A moment hierarchy for Ni₁₂Cu₆ as a hexagonal cupola

Sites 1…12 are Ni²⁺ (s = 1); sites 13…18 are Cu²⁺ (s = 1/2). H = Σ J Sᵢ·Sⱼ over 30 bonds (model values, cm⁻¹):
J = 40 on 1–13, 2–13, 3–14, 4–14, 5–15, 6–15, 7–16, 8–16, 9–17, 10–17, 11–18, 12–18
J = 10 on 13–14, 13–18, 14–15, 15–16, 16–17, 17–18
J = 4 on 1–2, 1–12, 2–3, 3–4, 4–5, 5–6, 6–7, 7–8, 8–9, 9–10, 10–11, 11–12
It has 3.4×10⁷ states and 12 site symmetries. Enclose its ground-state energy E₀.

Bounds are rounded outwards (lower ones down, upper ones up). Gaps and percentages come from the printed bounds.

Luttinger–Tisza. As a matrix, J + diag(μ) ⪰ 0 for μ = 24.5 on {1…12} and 150.7 on {13…18}. Then H + ½Σ μSᵢ² is a sum of squares, and E₀ ≥ −½Σ μ s(s+1) = −½(12×24.5×2 + 6×150.7×0.75) ≥ −633.08. With s² instead, unentangled states have ⟨H⟩ ≥ −260.03.

Or split H into solvable pieces and their symmetry images, and add up the minima. S(A) sums the spins on the sites A:
  5 S₁₃·S(1,2,14,18) ≥ −5×(1/2)×(3 + 1) = −10 [6 images]
  2 S₁·S(12,13) ≥ −2×1×(3/2 + 1) = −5 [12 images]
  2 S(1,2,13)² ≥ 2×(1/2)×(3/2) = 1.5; likewise S(3,4,14)², S(5,6,15)², S(7,8,16)², S(9,10,17)² and S(11,12,18)²
  29 S₁₃·S(1,2) ≥ −29×(1/2)×(2 + 1) = −43.5; likewise S₁₄·S(3,4), S₁₅·S(5,6), S₁₆·S(7,8), S₁₇·S(9,10) and S₁₈·S(11,12)
Pairs in several pieces get their full J: 2×2 = 4 on 1–12; 29 + 5 + 4 + 2 = 40 on 1–13; 2×5 = 10 on 13–14 (and pairs equivalent by symmetry). Subtract the squares' s(s+1) terms, 12×0.75 + 24×2 = 57. So E₀ ≥ −6×10 − 12×5 + 6×1.5 − 6×43.5 − 57 = −429. Luttinger–Tisza's optimum would make 29 S₁₃·S(1,2) ≈ −71, below its minimum.

Singlets on 1–12, 2–3, 4–5, 6–7, 8–9, 10–11, 13–14, 15–16, 17–18 give E₀ ≤ −6×8 − 3×7.5 = −70.5.

Matrix-product states of spin 0 keeping 10, 30 and 100 multiplets (1 s) certify E₀ ≤ −373.12, −373.39 and −373.40. From below, minimize ⟨H⟩ over moments that obey ⟨O†O⟩ ≥ 0 for O in a growing span of operators, and two commutator conditions that any ground state meets. Quadratics are Sᵢ·Sⱼ, Sᵢ×Sⱼ and the symmetric traceless tensors SᵢᵃSⱼᵇ (also with i = j). Gaps are relative to the best trial energy, −373.40:
  the identity and the 18 spins, which is Luttinger–Tisza with the best μ (18 moments, <0.1 s): E₀ ≥ −632.88, gap 69%
  + quadratics on the 30 bonds (170 moments, <0.1 s): E₀ ≥ −378.00, gap 1.2%
  + quadratics on 72 pairs within distance 2 (568 moments, 0.6 s): E₀ ≥ −376.64, gap 0.87%
  + quadratics on all 153 pairs (987 moments, 4 s): E₀ ≥ −375.91, gap 0.67%
  + ⟨[H, Sᵢ·Sⱼ×Sₖ]⟩ = 0 (987 moments, 4 s): E₀ ≥ −375.20, gap 0.48%
  + ⟨[O†, [H, O]]⟩ ≥ 0 (987 moments, 11 s): E₀ ≥ −374.85, gap 0.39%
  + Sᵢ(Sⱼ·Sₖ) and Sᵢ·Sⱼ×Sₖ on connected sites (2929 moments, 28 s): E₀ ≥ −373.71, gap 0.083%
So −20.762 ≤ E₀/18 ≤ −20.744. Entanglement gains at least −260.03 + 373.4 = 113.37 cm⁻¹, and the enclosure's width, 0.31, is 0.27% of that.

The quadratics gain 256.97 in reaching −375.91. That bound falls to −378.34 (under 1% of the gain lost) without Sᵢ·Sⱼ, falls to −379.08 (1% of the gain lost) without Sᵢ×Sⱼ and barely changes without the tensors.

Uncertified mean ⟨Sᵢ·Sⱼ⟩ in the last relaxation (trial state in brackets), for 90 of the 153 pairs:
  distance 1: 0.925 (0.930) on 6 pairs like 1–2, −1.376 (−1.357) on 6 pairs like 1–12, −0.738 (−0.738) on 12 pairs like 1–13, −0.145 (−0.145) on 6 pairs like 13–14
  distance 2: −0.932 (−0.934) on 12 pairs like 1–3, 0.312 (0.316) on 12 pairs like 1–14, 0.406 (0.403) on 12 pairs like 1–18
  distance 3: −0.780 (−0.803) on 6 pairs like 1–4
  distance 4: 0.638 (0.652) on 12 pairs like 1–5
  distance 5: −0.598 (−0.626) on 6 pairs like 1–7
The pieces' gap of 15% arises as the trial state's unrounded correlations give 5 S₁₃·S(1,2,14,18) ≈ −8.8 against −10, 2 S₁·S(12,13) ≈ −4.19 against −5, 2 S(1,2,13)² ≈ 7.3 against 1.5 and 29 S₁₃·S(1,2) ≈ −42.83 against −43.5.

With ⟨H⟩ at most the trial energy, quadratics and commutators certify that in any ground state ⟨Sᵢ·Sⱼ⟩, averaged over the 6 pairs like 1–2, is in [0.824, 0.965], out of [−2, 1]. Likewise S(S+1) ≤ 2.6, so the total spin is at most 1.